The lowest G° level of three bosons on a centre of charge 6, by projecting the repulsion

Three identical spinless bosons of unit mass and charge −1 move around a fixed charge Z = 6. In the continuum and in atomic units, H = Σᵢ(pᵢ²/2 − 6/rᵢ) + Σᵢ<ⱼ 1/rᵢⱼ. The sector G° has L = 4 and odd parity, with multiplets at E₁ ≤ E₂ ≤ …. Enclose E₁.

Bounds and ranges are rounded outwards (lower ends down, upper ends up), with the blocks' levels rounded down. The shares kept and each step's gap come from the printed numbers.

Without repulsion the orbitals lie at −18/n², and G° begins with 1s2p5g at −23.22; 1s2p6g at −23. So E₁ ≥ −23.22. As Z → ∞ the lowest level becomes 1s2p5g. The hydrogenic Slater integrals of 1s2p5g, in units of Z, are F⁰ = 59/243, G¹ = 112/2187 for 1s2p; F⁰ = 0.04000, G⁴ = 325/3265173504 for 1s5g; F⁰ = 0.03999, F² = 0.002634, G³ = 1.267×10⁻⁴, G⁵ = 8.897×10⁻⁵ for 2p5g.

For a projector P on pair functions, Cauchy–Schwarz gives 1/r₁₂ ≥ P(P r₁₂ P)⁻¹P (Bazley). With a single function this replaces ⟨1/r₁₂⟩ by 1/⟨r₁₂⟩. At Z = 6 the three pairs of 1s2p5g G° are:
pair | number | ⟨1/r₁₂⟩ | ⟨r₁₂⟩ | share kept
1s2p P° | 1 | F⁰ + G¹/3 = 1.559 | 0.8514 | 75%
1s5g G | 1 | F⁰ + G⁴/9 = 0.2400 | 4.590 | 91%
2p5g G° | 1 | F⁰ − F²/5 − G³/21 + G⁵/33 = 0.2368 | 4.663 | 91%
Summed over pairs, that keeps 1.61 of a repulsion of 2.04.

Let P cover all pairs from 1s, 2p, 5g, so that a boson outside this set feels no repulsion. Lower all omitted orbitals of each l to the first of them, written for instance ≥6g (Fox). This comparison Hamiltonian splits into blocks. The inner block, with all three in the set, has two states, starting at −21.614. The others have infinitely degenerate levels. Here are the lowest few, one for each symmetry of the core, which is named by its largest component:
1s2p P° + ≥6g: −21.326 − 18/36 ≥ −21.826
1s + ≥3d, ≥4f: −18.000 − 18/9 − 18/16 ≥ −21.125
1s5g G + ≥3p: −18.503 − 18/9 ≥ −20.503
The first undercuts −21.614, so E₁ ≥ −21.826.

Next we add hydrogenic shells or compact orbitals r^(l+j) exp(−4.8r), j = 0, 1, …, whose one-boson levels are also replaced by lower bounds. Compact (1,1) means one s and one p in all. At each step E₁ lies above the lesser of the two block columns, and below full CI in the same orbitals, all verified in interval arithmetic. Gaps are relative to 1.806, the best CI energy's rise above −23.22, and times leave out the integrals and the other moves.
step | added | states | inner block's lowest level | lowest other block | CI | gap | seconds | other moves tried, and their gaps
1 | 1s, 2p, 5g | 2 | −21.614 | P° + ≥6g at −21.826 | −21.184 | 36% | 0.07 | –
2 | 6g–7g | 15 | −21.648 | P° + ≥8g at −21.608 | −21.261 | 21% | 0.03 | compact (1,1): 24%
3 | compact (1,1) | 36 | −21.534 | P° + ≥8g at −21.493 | −21.358 | 9.7% | 0.03 | 3p, 8g: 14%
4 | compact (2,2,1) | 93 | −21.454 | P° + ≥8g at −21.414 | −21.401 | 2.9% | 0.04 | 3p, 8g: 6.5%
5 | compact (3,3,2,1) | 293 | −21.441 | P° + ≥8g at −21.400 | −21.410 | 1.7% | 0.2 | 3p, 8g: 2.2%
6 | compact (5,4,3,2) | 671 | −21.434 | P° + ≥8g at −21.393 | −21.413 | 1.2% | 0.2 | 3p, 8g: 1.5%
7 | compact (7,6,5,4,3) | 3556 | −21.427 | P° + ≥8g at −21.387 | −21.414 | 0.72% | 1.7 | 3p, 8g: 1.2%
8 | 3p, 8g | 4500 | −21.427 | P° + ≥9g at −21.328 | −21.414 | 0.72% | 0.8 | –
Step 2 moves the limiting block's ≥6g to ≥8g, worth 18(1/36 − 1/64) = 0.219, and the bound, now set by the inner block, gains 0.178. Thus −21.427 ≤ E₁ ≤ −21.414, from step 8.

These diagnostics are uncertified, and use unrounded values. The last CI state's repulsion of 1.58 comes mainly from the pair symmetries below. The fourth column is the share that the projection misses in each step's own CI state. The last is how far the lowest inner level, whichever state that then is, falls if this symmetry's repulsion is dropped.
symmetry | pairs | repulsion | missed at steps 1–8 | fall
P° | 1.00 | 1.26 | 25%, 25%, 5.9%, 2.8%, 1.8%, 1.3%, 0.85%, 0.85% | 1.40
G | 1.00 | 0.161 | 9.2%, 0.15%, 0.15%, 0.15%, 0.15%, 0.15%, 0.10%, 0.099% | 0.183
G° | 1.00 | 0.159 | 9.4%, 0.60%, 0.68%, 0.76%, 0.80%, 0.81%, 0.77%, 0.77% | 0.178
In all 0.012 is missed, 89% of it in P° pairs, against a last gap of 0.013. Traces aside, the CI state (in brackets, the inner block's) has 1.000 (1.000) s, 1.000 (1.000) p and 1.000 (1.000) g bosons, and in unscreened orbitals it includes 62% (63%) 1s2p5g, 34% (33%) 1s2p6g, 2.3% (2.3%) 1s3p5g and 1.2% (1.1%) 1s3p6g.

A core with L = 0 and even parity can't couple with a free boson to G°. The G° continuum starts at the lowest P° level of two bosons, which a separate calculation puts in [−21.094, −21.093]. So E₁ is bound by 0.320 to 0.334. With the inner block's next level in place of its lowest, the lower bound on E₂ first clears −21.414 at step 5, with −21.400, and reaches −21.328 at step 8, which proves E₂ − E₁ ≥ 0.086.

Beyond first order, Δ = E₁ + (129/200)Z² − 0.33933Z lies in [−0.243, −0.229]. Projection and CI at other charges give:
Z = 4 (1s, 2p–3p, 3d, 5g–10g + 25 compact): E₁ in [−9.1963, −9.1910], Δ in [−0.2337, −0.2283]
Z = 10 (1s, 2p–4p, 5g–8g + 25 compact): E₁ in [−61.369, −61.337], Δ in [−0.263, −0.230]